Density-matrix bounds for singlet isodiazene (H₂NN) along its umbrella motion at N1, (8e, 8o)

The model geometry, chosen for the singlet, is planar C2v, with these bond lengths in Å: N1–N2 1.20; N1–H1, N1–H2 1.05. Angle: H1–N1–H2 111°. The three bonds of N1 make equal angles θ with a plane through it, and are tilted rigidly, at fixed azimuths, to θ = 0°, 10°, 15°, 20°, 25°, 30° and 40°. At each point H is the Coulomb Hamiltonian of 8 electrons in the 8 natural orbitals of a ¹A′ CASSCF/cc-pVDZ solution, with 4 inner orbitals (3 a′, 1 a″) kept full. This finite model is defined by its integrals in double precision, and its lower bounds say nothing about the continuum.

Orbitals at 10° (Cs labels; main atomic weights):
1 (a′): σ(N1–N2); N1 2s 50%, N2 2p 34%
2 (a′): σ(N–N, N–H); N1 2p 53%, H 1s 24%
3 (a″): σ(N–H); N1 2p 59%, H 1s 40%
4 (a′): π(N1–N2); N1 2p 70%, N2 2p 28%
5 (a′): π*(N1–N2); N2 2p 60%, N1 2p 24%, non-valence 13%
6 (a′): σ*(N–H); H 1s 58%, N1 2s 21%
7 (a″): σ*(N–H); H 1s 52%, N1 2p 34%
8 (a′): σ*(N1–N2); N2 2p 38%, N1 2p 27%, N2 2s 15%

E(θ) is H's lowest singlet eigenvalue, in millihartree (mEh) from −109.964 hartree. The correlation energy will mean its depth below the restricted Hartree–Fock solution of H that is reached from Φ, the closed-shell determinant of these orbitals with most weight in that state. How do the lower bounds hold up along this path, and do MP2 or coupled cluster fall below them?

Energy bounds are rounded outwards (lower ones down, upper ones up), and MP2, CCSD and CCSD(T) energies towards E. The bounds' gaps, and the percentages that follow, come from the printed numbers.

⟨H⟩ is linear in the one- and two-electron density matrices (the moments), so its minimum under conditions that every state obeys is a lower bound, here certified in interval arithmetic. The minimizing moments are called the optimum. With annihilators a, occupations n = a†a and their total N, ⟨B†B⟩ ≥ 0 for any linear combination B of monomials aa (D), a†a† (Q) or a†a (G). For aaa (T1) or a†aa (T2), the three-electron terms cancel in ⟨B†B + BB†⟩ ≥ 0. The moments are spin-invariant, and obey the sum rules ⟨X(N − 8)⟩ = ⟨XS_z⟩ = 0 for X = 1 or a†a.

Full CI gives the trial state Ψ (¹A′), which is numerically exact, so the gaps below are the lower bounds' own slack.
θ | natural occupations | weight of Φ | correlation energy | E ≤
0° | 1.98 1.98 1.98 1.95 0.05 0.02 0.02 0.02 | 0.95 | 122 | −131.038
10° | 1.98 1.98 1.98 1.95 0.05 0.02 0.02 0.02 | 0.95 | 122 | −122.558
15° | 1.98 1.98 1.97 1.96 0.04 0.02 0.02 0.02 | 0.95 | 121 | −111.550
20° | 1.99 1.98 1.97 1.96 0.04 0.02 0.02 0.02 | 0.95 | 121 | −95.407
25° | 1.99 1.98 1.97 1.96 0.04 0.03 0.02 0.02 | 0.95 | 120 | −73.448
30° | 1.99 1.98 1.97 1.96 0.04 0.03 0.02 0.02 | 0.95 | 120 | −44.841
40° | 1.99 1.98 1.97 1.97 0.03 0.03 0.03 0.02 | 0.95 | 120 | 36.164

Lower bounds, with each gap as a share of the correlation energy:
θ | DQ | DQG | DQG+T1 | DQG+T1+T2
0° | −793 (543%) | −146.59 (13%) | −135.46 (3.6%) | −131.490 (0.37%)
10° | −786 (544%) | −138.29 (13%) | −127.01 (3.6%) | −123.009 (0.37%)
15° | −778 (551%) | −127.52 (13%) | −116.05 (3.7%) | −112.000 (0.37%)
20° | −766 (554%) | −111.73 (13%) | −99.97 (3.8%) | −95.859 (0.37%)
25° | −750 (564%) | −90.26 (14%) | −78.10 (3.9%) | −73.903 (0.38%)
30° | −730 (571%) | −62.24 (14%) | −49.61 (4.0%) | −45.300 (0.38%)
40° | −679 (596%) | 17.41 (16%) | 31.02 (4.3%) | 35.685 (0.40%)
mean seconds | 0.4 | 0.7 | 1.3 | 8.1

Next is the DQG optimum, uncertified. An eigenvalue is the least value of a condition's mean square over B with coefficients of norm 1 (– if above −10⁻⁵).
θ | DQG gap | largest difference from Ψ's occupations | T1 eigenvalue | T2 eigenvalue | gap closed by T1
0° | 15.552 | 0.0065 | −0.0077 | −0.011 | 72%
10° | 15.732 | 0.0065 | −0.0079 | −0.011 | 72%
15° | 15.97 | 0.0064 | −0.0080 | −0.011 | 72%
20° | 16.323 | 0.0062 | −0.0081 | −0.012 | 72%
25° | 16.812 | 0.0058 | −0.0085 | −0.012 | 72%
30° | 17.399 | 0.0058 | −0.0088 | −0.012 | 73%
40° | 18.754 | 0.0070 | −0.0091 | −0.012 | 73%

At 10°, Ψ has the leading weights |22220000⟩ 0.947, |22202000⟩ 0.014, |21120110⟩ 0.0051 (digits are occupations of that point's natural orbitals, in order). The DQG optimum violates T1, for example on orbitals 3 [σ(N–H)] and 6, 7 [σ*(N–H)]. Take B₁ = a₇↑a₆↓a₆↑ and B₂ = a₇↑a₃↓a₃↑ (braces are anticommutators).
rounded mean of | Ψ | DQG
{B₁†, B₁} = n₆↑n₆↓n₇↑ + (1−n₆↑)(1−n₆↓)(1−n₇↑) = 1 − n₆↑ − n₆↓ − n₇↑ + n₆↑n₆↓ + n₆↑n₇↑ + n₆↓n₇↑ | 0.9759 | 0.9800
{B₂†, B₂} = n₃↑n₃↓n₇↑ + (1−n₃↑)(1−n₃↓)(1−n₇↑) | 0.0023 | 0.0013
{B₁†, B₂} = [n₇↑ + (1−n₇↑)]a†₆↑a†₆↓a₃↓a₃↑ = a†₆↑a†₆↓a₃↓a₃↑ | −0.0392 | −0.0539
In the last column the cross term's size exceeds the Cauchy–Schwarz limit √(0.9800×0.0013) = 0.0357. For B = B₁ + 13B₂, ⟨B†B + BB†⟩ = 0.9800 + 169×0.0013 − 26×0.0539 = −0.2017, against 0.3454 in Ψ. Alone, this 2×2 block gives E ≥ −138.19, closing 0.6% of the gap.

That optimum also violates T2, for example on orbitals 3 [σ(N–H)] and 6, 7 [σ*(N–H)]. Take B₁ = a†₃↓a₇↑a₆↑ and B₂ = a†₆↓a₇↑a₃↑.
rounded mean of | Ψ | DQG
{B₁†, B₁} = (1−n₃↓)n₆↑n₇↑ + n₃↓(1−n₆↑)(1−n₇↑) = n₃↓ − n₃↓n₆↑ − n₃↓n₇↑ + n₆↑n₇↑ | 0.9759 | 0.9800
{B₂†, B₂} = n₃↑(1−n₆↓)n₇↑ + (1−n₃↑)n₆↓(1−n₇↑) | 0.0025 | 0.0018
{B₁†, B₂} = −[n₇↑ + (1−n₇↑)]a†₆↑a†₆↓a₃↓a₃↑ = −a†₆↑a†₆↓a₃↓a₃↑ | 0.0392 | 0.0539
In the last column the cross term's size exceeds the Cauchy–Schwarz limit √(0.9800×0.0018) = 0.0420. For B = B₁ − 14B₂, ⟨B†B + BB†⟩ = 0.9800 + 196×0.0018 − 28×0.0539 = −0.1764, against 0.3683 in Ψ. Alone, this 2×2 block gives E ≥ −138.24, closing 0.3% of the gap.

At 40°, where the DQG gap is largest in mEh, Ψ has the leading weights |22220000⟩ 0.949, |22200200⟩ 0.0075, |22022000⟩ 0.0071. The DQG optimum violates T2, for example on orbitals 2 [σ(N1–N2)], 4 [π(N1–N2)], 6 [π*(N1–N2)] and 7 [σ*(N–N, N–H)]. Take B₁ = a†₄↓a₇↓a₄↑ and B₂ = a†₂↑a₆↑a₄↑.
rounded mean of | Ψ | DQG
{B₁†, B₁} = n₄↑(1−n₄↓)n₇↓ + (1−n₄↑)n₄↓(1−n₇↓) = n₄↓ − n₄↑n₄↓ + n₄↑n₇↓ − n₄↓n₇↓ | 0.0074 | 0.0046
{B₂†, B₂} = (1−n₂↑)n₄↑n₆↑ + n₂↑(1−n₄↑)(1−n₆↑) | 0.0031 | −0.0001
{B₁†, B₂} = −[n₄↑ + (1−n₄↑)]a†₂↑a†₇↓a₆↑a₄↓ = −a†₂↑a†₇↓a₆↑a₄↓ | 0.0014 | 0.0031
The last column's −0.0001 for B₂ is already impossible, and the cross term makes it worse. For B = B₁ − 2B₂, ⟨B†B + BB†⟩ = 0.0046 − 4×0.0001 − 4×0.0031 = −0.0082, against 0.0142 in Ψ. Alone, this 2×2 block gives E ≥ 17.55, closing 0.7% of the gap.

That optimum also violates T1, for example on orbitals 2 [σ(N1–N2)], 4 [π(N1–N2)], 6 [π*(N1–N2)] and 7 [σ*(N–N, N–H)]. Take B₁ = a₇↑a₆↑a₂↓ and B₂ = a₆↓a₆↑a₄↑.
rounded mean of | Ψ | DQG
{B₁†, B₁} = n₂↓n₆↑n₇↑ + (1−n₂↓)(1−n₆↑)(1−n₇↑) = 1 − n₂↓ − n₆↑ − n₇↑ + n₂↓n₆↑ + n₂↓n₇↑ + n₆↑n₇↑ | 0.0070 | 0.0044
{B₂†, B₂} = n₄↑n₆↑n₆↓ + (1−n₄↑)(1−n₆↑)(1−n₆↓) | 0.0025 | 0.0002
{B₁†, B₂} = [n₆↑ + (1−n₆↑)]a†₂↓a†₇↑a₆↓a₄↑ = a†₂↓a†₇↑a₆↓a₄↑ | −0.0014 | −0.0031
In the last column the cross term's size exceeds the Cauchy–Schwarz limit √(0.0044×0.0002) = 0.0009. For B = B₁ + 2B₂, ⟨B†B + BB†⟩ = 0.0044 + 4×0.0002 − 4×0.0031 = −0.0072, against 0.0114 in Ψ. Alone, this 2×2 block gives E ≥ 17.53, closing 0.6% of the gap.

MP2, CCSD (iterated from the CISD amplitudes) and CCSD(T) are floating-point values for the same H, on the restricted Hartree–Fock solution that Φ relaxes to.
θ | HOMO–LUMO gap (hartree) | MP2 | CCSD | CCSD(T)
0° | 0.93 | −116.7 | −130.16 | −130.49
10° | 0.92 | −108.2 | −121.63 | −122.01
15° | 0.92 | −97.3 | −110.56 | −111.00
20° | 0.93 | −81.3 | −94.36 | −94.86
25° | 0.94 | −59.6 | −72.35 | −72.91
30° | 0.97 | −31.3 | −43.71 | −44.30
40° | 0.99 | 48.5 | 37.34 | 36.72
All the values shown lie above the upper bounds, and so above E.

One point's lower bound and another's upper bound enclose E(40°) − E(0°), which the trial energies put at 167.202.
conditions | at least | at most | width over that
DQG | 17.41 − (−131.038) = 148.448 | 36.164 − (−146.59) = 182.754 | 21%
DQG+T1 | 31.02 − (−131.038) = 162.058 | 36.164 − (−135.46) = 171.624 | 5.7%
DQG+T1+T2 | 35.685 − (−131.038) = 166.723 | 36.164 − (−131.490) = 167.654 | 0.56%
DQG+T1 proves that 0° is the lowest of these points in this orbital space, whereas DQG cannot rule out 10°.